A two-dimensional donor in a disc with a magnetic field and a Robin wall: local-energy bounds

In effective atomic units, H = ½(−i∇ + A)² − 1/r acts in the 2D continuum region r < 3, with ∂ψ/∂r = −ψ at r = 3. The vector potential A_φ = 0.125r describes a uniform field B = 0.25. States go as e^(imφ). Bound E, the second level with m = −3, from both sides. Levels are counted within that sector.

Bounds are rounded outwards (lower ones down, upper ones up). Gaps come from the printed numbers.

Here ½(m/r + A_φ)² = 4.5/r² − 0.375 + 0.0078125r².

Put r = 3x and write the radial function as r³ f(x). On 0 < x < 1,
  Hf = [−64x f″ − 448f′ − (384 + 432x − 81x³)f]/(1152x).
The boundary condition is f′(1) = −6f(1). Any such f with one simple node and a bounded local energy e = Hf/f is the second eigenfunction of H − e, with eigenvalue 0, so E lies between the extremes of e. The node is put at x = 3/4. For e to stay finite, f needs f′(0) = −(6/7)f(0) (the cusp) and f″(3/4) = −(28/3)f′(3/4).

The simplest choice is f = 2457 − 2106x − 9828x² + 15776x³ − 6336x⁴ = (3 − 4x)(819 + 390x − 2756x² + 1584x³). Then e = (1090128 − 1055072x + 216225x² − 217566x³ − 74412x⁴ + 42768x⁵)/(314496 + 149760x − 1058304x² + 608256x³), which is least at x = 1 and greatest near x = 0.86, so 0.14 ≤ E ≤ 3.88.

Degree 6 allows:
  f = (3 − 4x)(63 + 30x − 203x² + 30x³ + 159x⁴ − 76x⁵) = 189 − 162x − 729x² + 902x³ + 357x⁴ − 864x⁵ + 304x⁶,
  f′ = −162 − 1458x + 2706x² + 1428x³ − 4320x⁴ + 1824x⁵,
  f″ = −1458 + 5412x + 4284x² − 17280x³ + 9120x⁴,
  1152x·Hf = 727056x − 1208736x² − 930051x³ + 2501406x⁴ − 1282329x⁵ + 329574x⁶ − 102411x⁷ − 69984x⁸ + 24624x⁹,
  e = (80784 − 26592x − 138795x² + 92874x³ − 18649x⁴ + 11754x⁵ + 4293x⁶ − 2052x⁷)/(24192 + 11520x − 77952x² + 11520x³ + 61056x⁴ − 29184x⁵).
Expand both polynomials in x^j(1 − x)^(7 − j):
j | numerator | denominator | ratio
0 | 80784 | 24192 | 3.339
1 | 538896 | 180864 | 2.980
2 | 1398117 | 499200 | 2.801
3 | 1827459 | 641280 | 2.850
4 | 1260497 | 404736 | 3.114
5 | 422685 | 124416 | 3.397
6 | 55311 | 19584 | 2.824
7 | 3617 | 1152 | 3.140
The denominators are positive, so f has no other zero and e is a weighted mean of the ratios. Rows 2 and 5, rounded outwards, prove 2.800 ≤ E ≤ 3.398. Subdivision sharpens that to 2.920 ≤ E ≤ 3.340, with e least near x = 0.38.

Degree 9 does better:
  f = (3 − 4x)(63 + 30x − 179x² − 49x³ + 164x⁴ + 180x⁵ − 367x⁶ + 197x⁷ − 36x⁸) = 189 − 162x − 657x² + 569x³ + 688x⁴ − 116x⁵ − 1821x⁶ + 2059x⁷ − 896x⁸ + 144x⁹,
  f′ = −162 − 1314x + 1707x² + 2752x³ − 580x⁴ − 10926x⁵ + 14413x⁶ − 7168x⁷ + 1296x⁸,
  f″ = −1314 + 3414x + 8256x² − 2320x³ − 54630x⁴ + 86478x⁵ − 50176x⁶ + 10368x⁷,
  1152x·Hf = 653328x − 660960x² − 1680643x³ − 114802x⁴ + 8085279x⁵ − 11196151x⁶ + 6474272x⁷ − 1798980x⁸ + 184275x⁹ + 104571x¹⁰ − 72576x¹¹ + 11664x¹²,
  e = (217776 + 70048x − 466817x² − 660690x³ + 1814173x⁴ − 1313153x⁵ + 407220x⁶ − 56700x⁷ − 14175x⁸ + 15957x⁹ − 2916x¹⁰)/(72576 + 34560x − 206208x² − 56448x³ + 188928x⁴ + 207360x⁵ − 422784x⁶ + 226944x⁷ − 41472x⁸).
Expand both polynomials in x^j(1 − x)^(10 − j):
j | numerator | denominator | ratio
0 | 217776 | 72576 | 3.001
1 | 2247808 | 760320 | 2.956
2 | 9963535 | 3370752 | 2.956
3 | 24259622 | 8247168 | 2.942
4 | 35735459 | 12163968 | 2.938
5 | 33261243 | 11251584 | 2.956
6 | 19811718 | 6633216 | 2.987
7 | 7475360 | 2476800 | 3.018
8 | 1716392 | 561024 | 3.059
9 | 214486 | 69120 | 3.103
10 | 10723 | 3456 | 3.103
Rows 4 and 9, rounded outwards, prove 2.937 ≤ E ≤ 3.104.

The next level in the sector is Δ ≈ 3.46 higher. Polynomials that share a numerical solution's node, near x = 0.7463, are fitted to flatten e about its energy. Checked exactly, they give:
degree | lower | upper | gap/Δ | seconds
6 | 2.92 | 3.13 | 0.061 | 0.01
8 | 2.992 | 3.005 | 0.0038 | 0.02
10 | 2.99790 | 2.99835 | 1.3e-4 | 0.04
12 | 2.998130 | 2.998141 | 3.2e-6 | 0.04
15 | 2.9981357998 | 2.9981358055 | 1.6e-9 | 0.05

At E ≈ 2.998 the eigenfunction's series begins 1 − 0.857x − 3.47x² + 2.70x³ + 4.90x⁴ − 3.53x⁵, and f/189 begins 1 − 0.857x − 3.48x² + 3.01x³ + 3.64x⁴ − 0.614x⁵. The printed f of degree 9 has ⟨r⟩ ≈ 1.885, against 1.890 for the eigenfunction (both uncertified). Its bounds are 0.048 Δ apart, while its mean energy is only 9.8e-5 Δ below E (from unrounded values). With the node held at 3/4, the fit of degree 15 gives only 2.94 ≤ E ≤ 3.11, a gap of 0.049 Δ.

Local-energy bounds on the lowest level at five values of m:
m | lower | upper
1 | 0.0370 | 0.0371
0 | −1.9973 | −1.9972
−1 | −0.2130 | −0.2129
−2 | 0.2152 | 0.2153
−3 | 0.6886 | 0.6887
So E lies above the lowest levels of m = 1, 0, −1, −2 and −3.